Barta's bound for the Heisenberg model on a 17-site fragment of the simple cubic lattice

For 17 spins 1/2, H = Σ Sᵢ·Sⱼ over 23 bonds: the path 9–10–…–13, 1–3, 1–11, 2–3, 2–14, 3–4, 3–15, 4–16, 5–6, 5–9, 6–10, 7–8, 7–12, 8–13, 10–14, 11–15, 11–17, 12–16, 14–15, 15–16. Bound the lowest energy E with total Sᶻ = 1/2, and the step from E to the lowest energy with Sᶻ = 3/2.

Bounds are rounded outwards (lower ones down, upper ones up) unless marked “about”. Errors and the step's range come from the printed bounds.

Rotating the sublattice {3,6,7,9,11,13,14,16} by π about z (Marshall) makes every exchange element −1/2, so E ≥ min Hψ/ψ for any ψ > 0 on the 24,310 configurations with 8 spins down. By Lieb–Mattis the ground state has spin (9 − 8)/2 = 1/2, so E is its energy. If a counts antiparallel bonds, ψ = 1 has Hψ/ψ = 5.75 − a. As a is at most 23 and averages 23×2×8×9/(17×16) = 207/17, −17.25 ≤ E ≤ −6.426.

Take ψ = tᵃ with t = 1.28. Exchanging an antiparallel bond's spins adds −½t^(the change in a) to the diagonal energy. The worst configuration at each a:
a | configurations | down spins of the worst | Hψ/ψ
23 | 1 | {3,6,7,9,11,13,14,16} | −5.75 − ½(4t⁻² + 2t⁻³ + 8t⁻⁴ + 5t⁻⁵ + t⁻⁶ + 3t⁻⁷) ≥ −10.046
22 | 1 | {1,2,4,5,8,10,12,15} | −5.25 − ½(4t⁻² + 3t⁻³ + 7t⁻⁴ + 7t⁻⁵ + t⁻⁶) ≥ −9.623
21 | 11 | {3,6,8,9,11,12,14,16} | −4.75 − ½(2 + t⁻¹ + 5t⁻² + 3t⁻³ + 5t⁻⁴ + 4t⁻⁵ + t⁻⁶) ≥ −10.009
20 | 16 | {3,4,6,8,9,11,12,14} | −4.25 − ½(t + t⁻¹ + 10t⁻² + 4t⁻³ + 2t⁻⁴ + 2t⁻⁵) ≥ −9.950
19 | 90 | {2,4,5,8,10,11,12,15} | −3.75 − ½(t³ + t² + 11t⁻² + 6t⁻³) ≥ −10.406
18 | 157 | {3,4,5,8,10,11,12,14} | −3.25 − ½(t + 3 + 5t⁻¹ + 9t⁻²) ≥ −10.090
17 | 465 | {1,2,4,5,8,10,11,12} | −2.75 − ½(t⁵ + t² + 1 + 4t⁻¹ + 10t⁻²) ≥ −10.402
16 | 964 | {1,4,5,8,10,11,12,14} | −2.25 − ½(t³ + 2t² + 2t + 3 + 2t⁻¹ + 6t⁻²) ≥ −10.330
15 | 1794 | {1,2,4,5,7,10,11,12} | −1.75 − ½(t⁵ + 3t² + t + 1 + 3t⁻¹ + 6t⁻²) ≥ −10.069
14 | 3044 | {1,4,5,7,10,11,12,14} | −1.25 − ½(t³ + 4t² + 3t + 3 + t⁻¹ + 2t⁻²) ≥ −9.997
13 | 3938 | {5,8,10,11,12,14,15,16} | −0.75 − ½(t⁶ + 3t³ + t² + 4 + 4t⁻²) ≥ −10.135
12 | 4515 | {1,4,6,7,10,11,12,14} | −0.25 − ½(t⁴ + t³ + 5t² + 3t + 1 + t⁻¹) ≥ −9.548
11 | 3828 | {5,7,10,11,12,14,15,16} | 0.25 − ½(t⁶ + t⁴ + 3t³ + 2t² + 2 + 2t⁻²) ≥ −9.686
10 | 2802 | {6,8,10,11,14,15,16,17} | 0.75 − ½(t⁶ + t⁴ + 3t³ + t² + 2t + 2) ≥ −9.037
9 | 1582 | {6,7,10,11,12,14,15,16} | 1.25 − ½(t⁶ + 2t⁴ + 3t³ + 3t²) ≥ −9.237
8 | 711 | {1…8} | 1.75 − ½(t⁶ + t⁵ + 2t⁴ + 2t³ + 2t²) ≥ −8.587
7 | 277 | {1,3,6,10,11,14,15,17} | 2.25 − ½(t⁷ + t⁵ + t⁴ + 2t² + t + 1) ≥ −6.404
6 | 87 | {2…6,14,15,16} | 2.75 − ½(t⁷ + t⁵ + t⁴ + t³ + 2t²) ≥ −5.812
5 | 26 | {2,5…10,14} | 3.25 − ½(t⁷ + t⁵ + 2t⁴ + t²) ≥ −4.787
4 | 1 | {5…10,12,13} | 3.75 − ½(4t³) ≥ −0.445
So E ≥ −10.406. Raising t worsens the row a = 17, and lowering it a = 19. Numerically, those values of a hold 13% and 12% of the true state's weight.

For comparison, H is the sum of the stars of 2, 3, 4 and 5 bonds around {3,6,7,9,11,13,14,16}, with the minima −(2 + 2)/4, −(3 + 2)/4, −(4 + 2)/4 and −(5 + 2)/4, so E ≥ −4×1 − 2×1.25 − 1.5 − 1.75 = −9.75.

The eigenvector certifies −8.89899 ≤ E ≤ −8.89898. Barta's and Rayleigh's bounds, each optimized, with parameters counted after symmetry and errors relative to that upper end:
  tᵃ (1 parameter): −10.403 (17%) and −8.283 (6.9%)
  a factor per bond and site (21 parameters, 0.2 s): −9.547 (7.3%) and −8.529 (4.2%)
  + pairs at distance 2 (40 parameters, 0.6 s): −9.329 (4.8%) and −8.822 (0.87%)
  + all pairs (60 parameters, 3 s): −9.238 (3.8%) and −8.859 (0.45%)
Rayleigh's best t is about 1.407, and at its unrounded value Barta's bound is about −13.7.

With 7 spins down, such functions give [−8.753, −8.332]. So by them alone the step lies between −8.753 + 8.859 = 0.106 and −8.332 + 9.238 = 0.906. That sector's eigenvector certifies [−8.37333, −8.37332], and the two eigenvectors narrow the difference to [0.52565, 0.52567].